Quenched free energy of a disordered hard-core gas on a ladder

No two neighbouring sites of an infinite two-leg ladder may both be occupied. A step adds a rung, with weight u for a particle on the first leg, v for one on the second, or w if it is empty. Steps are independently of type A with u = 1, B with u = 3 or C with u = 4, with probabilities 1/2, 1/4 and 1/4, and v = 1 and w = 1 throughout. Bound γ = lim ⟨ln Z⟩/N = −βf per step.

Bounds are rounded outwards (lower ones down, upper ones up), and the gaps between them come from the printed numbers.

The state is the last rung, 00, 10 or 01. From the old state (row) to the new (column), the transfer matrices are A = [1 1 1; 1 0 1; 1 1 0], B = [1 3 1; 1 0 1; 1 3 0] and C = [1 4 1; 1 0 1; 1 4 0].

By Jensen, averaging Z itself bounds γ from above: (1/2)A + (1/4)B + (1/4)C = [4 9 4; 4 0 4; 4 9 0]/4 has the characteristic polynomial 4λ³ − 4λ² − 22λ − 9 and top eigenvalue 3.0472, so γ ≤ 1.1143. Multiplying each type's matrix by some c > 0 only adds ⟨ln c⟩ to γ, but can improve this annealed bound (Morita). Annealing shifts the types' frequencies to 0.410523, 0.276843 and 0.312634, and c = (11, 8, 7) counters that. It gives [37 74 37; 37 0 37; 37 74 0]/4, with eigenvalue 27.1527, and subtracting (1/2) ln 11 + (1/4) ln 8 + (1/4) ln 7 leaves γ ≤ 1.0962. Such weights on runs of 2 and 3 steps give 1.09556 and 1.09544. From below, ln Z is convex in the entries' logarithms, so each entry may be replaced by its geometric mean: [1 1.8612 1; 1 0 1; 1 1.8612 0] has eigenvalue 2.8708, and γ ≥ 1.0545.

End the product of matrices with the column e = (2, 1, 1), which doesn't change γ. A step M after the k steps W multiplies Z by a weighted mean of the ratios of WMe's components to We's, whatever came earlier. So the mean logarithms of the least and greatest ratio bound γ.
k = 0: Ae = (4, 3, 3): 2 to 3; Be = (6, 3, 5): 3 to 5; Ce = (7, 3, 6): 3 to 6. So (1/2) ln 2 + (1/2) ln 3 ≤ γ ≤ (1/2) ln 3 + (1/4) ln 5 + (1/4) ln 6, or 0.895 ≤ γ ≤ 1.400.
k = 1: AAe = (10, 7, 7): 7/3 to 5/2; ABe = (14, 11, 9): 3 to 11/3; ACe = (16, 13, 10): 10/3 to 13/3; BAe = (16, 7, 13): 7/3 to 8/3; BBe = (20, 11, 15): 3 to 11/3; BCe = (22, 13, 16): 16/5 to 13/3; CAe = (19, 7, 16): 7/3 to 19/7; CBe = (23, 11, 18): 3 to 11/3; CCe = (25, 13, 19): 19/6 to 13/3. So 0.993 ≤ γ ≤ 1.168.
k = 2: AAAe = (24, 17, 17): 12/5 to 17/7; AABe = (34, 23, 25): 23/7 to 25/7; AACe = (39, 26, 29): 26/7 to 29/7; ABAe = (36, 29, 23): 23/9 to 29/11; ABBe = (46, 35, 31): 35/11 to 31/9; ABCe = (51, 38, 35): 38/11 to 35/9; ACAe = (42, 35, 26): 13/5 to 35/13; ACBe = (52, 41, 34): 41/13 to 17/5; ACCe = (57, 44, 38): 44/13 to 19/5; BAAe = (38, 17, 31): 19/8 to 17/7; BABe = (56, 23, 47): 23/7 to 47/13; BACe = (65, 26, 55): 26/7 to 55/13; BBAe = (50, 29, 37): 37/15 to 29/11; BBBe = (68, 35, 53): 35/11 to 53/15; BBCe = (77, 38, 61): 38/11 to 61/15; BCAe = (56, 35, 40): 5/2 to 35/13; BCBe = (74, 41, 56): 41/13 to 7/2; BCCe = (83, 44, 64): 44/13 to 4; CAAe = (45, 17, 38): 45/19 to 17/7; CABe = (67, 23, 58): 23/7 to 29/8; CACe = (78, 26, 68): 26/7 to 17/4; CBAe = (57, 29, 44): 22/9 to 29/11; CBBe = (79, 35, 64): 35/11 to 32/9; CBCe = (90, 38, 74): 38/11 to 37/9; CCAe = (63, 35, 47): 47/19 to 35/13; CCBe = (85, 41, 67): 41/13 to 67/19; CCCe = (96, 44, 77): 44/13 to 77/19. So 1.059 ≤ γ ≤ 1.134.

Gaps are relative to the plain annealed bound's excess over the last row's midpoint, 0.0189.
k | sequences | γ ≥ | γ ≤ | gap | time
2 | 27 | 1.059 | 1.134 | 397% | <0.01 s
3 | 81 | 1.078 | 1.113 | 185% | <0.01 s
4 | 243 | 1.087 | 1.104 | 90% | <0.01 s
5 | 729 | 1.0917 | 1.0994 | 41% | <0.01 s
6 | 2,187 | 1.0935 | 1.0972 | 20% | 0.01 s
7 | 6,561 | 1.0945 | 1.0963 | 9.5% | 0.03 s
8 | 19,683 | 1.09498 | 1.09578 | 4.2% | 0.1 s
10 | 177,147 | 1.09530 | 1.09548 | 0.95% | 0.8 s

The periodic chain ABCA = [40 20 31; 29 17 21; 28 12 23] grows at 1.0833 per step, below γ. Long pure stretches, with eigenvalues 1 + √2, 3.3539 and 3.7136, give 1.0712, below γ.